Sum-rule bounds on the polarizability of nitrosyl fluoride

Nitrosyl fluoride, FNO, lies in the yz plane, with z pointing from N to O and F on the +y side. It has F–N = 1.48 Å, N–O = 1.14 Å and ∠FNO = 111°. Ĥ is the Coulomb Hamiltonian of 8 electrons (16 more are frozen) in 8 orbitals: 1a″² 9a′² 2a″² 10a′² of Hartree–Fock (RHF) in aug-cc-pVDZ, and the 4 virtual combinations spanning their coupled response to an electric field along x. Its rounded integrals define a finite-basis problem, not the continuum one. Energies are in Eh, with totals counted from E(RHF) = −228.656 Eh. The Fock levels are 1a″ −0.745, 9a′ −0.635 (84% on F), 2a″ −0.626 (73% on F), 10a′ −0.519 (40% on O), v₁ 0.189, v₂ 0.360, v₃ 0.582 and v₄ 1.002. Percentages are uncertified weights of orbitals on atoms and, below, of vectors in excitations i → a of the RHF determinant (only the largest are listed).

ψ is the lowest of 900 ¹A′ states (in Cs). An excited state n, at ω above it, has strength s = |⟨n|X|ψ⟩|², where X sums the electrons' coordinates. Bound α_xx = 2Σs/ω in atomic units, from the sums m_k = Σsωᵏ, which are expectation values in ψ, and a sharp floor under ω. Bounds are rounded outwards. Widths are taken from the printed bounds; other table entries, intermediate steps and diagnostics use unrounded values.

X takes ψ into 864 excited ¹A″ states, as 42% 1a″ → v₂, 30% 2a″ → v₃ and 15% 9a′ → v₄. The lowest (99% 10a′ → v₁) has ω ≥ Δ = 0.379. Both ψ and Δ come from an untimed diagonalization, and are then verified. The sums are m₀ = 3.05103, m₁ = 2.70904, m₂ = 2.61132 and m₃ = 2.72045. Putting every ω at Δ gives Unsöld's α_xx ≤ 2m₀/Δ = 6.1021/0.379 ≈ 16.2. The mean is a₁ = m₁/m₀ = 0.88791, so by convexity α_xx ≥ 6.1021/0.88791 ≈ 6.87. With the variance b₁² = m₂/m₀ − a₁² ≈ 0.06750, the worst case is a 2×2 matrix with elements a₁, b₁ and a* that has one level at Δ. That needs a* = 0.379 + 0.06750/(0.88791 − 0.379) ≈ 0.5116, so α_xx ≤ 6.1021/(0.88791 − 0.06750/0.5116) ≈ 8.08. From m₃ the true element is a₂ ≈ 1.063, and 6.1021/(0.88791 − 0.06750/1.063) ≈ 7.40 is a lower bound again. In general the sums through m_2k fix k Lanczos steps, and α_xx = 2m₀/(a₁ − b₁²/(a₂ − b₂²/…)). As the derivatives of 1/ω alternate in sign, this is too low when cut off after a_k (Gauss), and too high when closed by the a* that puts a pole at Δ (Radau):
k | a_k | b_k | a* | α_xx ≥ | ≤ | width/middle
1 | 0.8879 | 0.2598 | 0.5116 | 6.87 | 8.08 | 16%
2 | 1.063 | 0.4720 | 0.7828 | 7.40 | 7.62 | 2.9%
3 | 1.281 | 0.8379 | 1.788 | 7.514 | 7.582 | 0.90%
4 | 2.297 | 1.099 | 2.753 | 7.560 | 7.578 | 0.24%
5 | 3.162 | 0.9530 | 2.600 | 7.5748 | 7.5773 | 0.033%
6 | 4.077 | 1.564 | 2.036 | 7.57629 | 7.57699 | 0.0092%

The 6 steps take 5 ms. At k = 2, Gauss puts the rounded strengths 2.013 at 0.701 and 1.038 at 1.250, and Radau 0.303 at 0.379, 2.400 at 0.865 and 0.348 at 1.490. The uncertified spectrum's main lines are 0.245 at 0.380 (99% 10a′ → v₁), 1.84 at 0.805 (89% 1a″ → v₂) and 0.594 at 1.296 (95% 9a′ → v₄). Radau's pole at Δ gives 21% of its bound, and the real level 17% of α_xx. The upper side has 18% of the unrounded slack. The oscillator strengths sum to 2m₁ = 5.42, against 8 active electrons.

For comparison, coupled Hartree–Fock with all electrons and all of aug-cc-pVDZ gives α_xx = 10.1 (uncertified). At a frequency ν < 0.379, 2/ω becomes 1/(ω − ν) + 1/(ω + ν). At k = 6, the ν² coefficient of α_xx lies in [17.538, 17.596], and α_xx(ν) in:
ν | k = 1 | k = 2 | k = 6
0.11 | [6.97, 8.44] | [7.55, 7.86] | [7.8001, 7.8018]
0.23 | [7.36, 10.27] | [8.15, 8.99] | [8.810, 8.824]
0.34 | [8.05, 22.39] | [9.29, 15.25] | [13.63, 14.10]

Changing N–O from 1.14 Å, with new orbitals:
N–O | Δ | m₀ | a₁ | b₁ | α_xx at k = 1 | at k = 6
1.30 Å | 0.336 | 3.165 | 0.8368 | 0.241 | [7.56, 8.94] | [8.3181, 8.3204]
1.50 Å | 0.278 | 3.322 | 0.7947 | 0.243 | [8.35, 10.32] | [9.3303, 9.3350]

So α_xx rises at each step from 1.14 Å to 1.50 Å.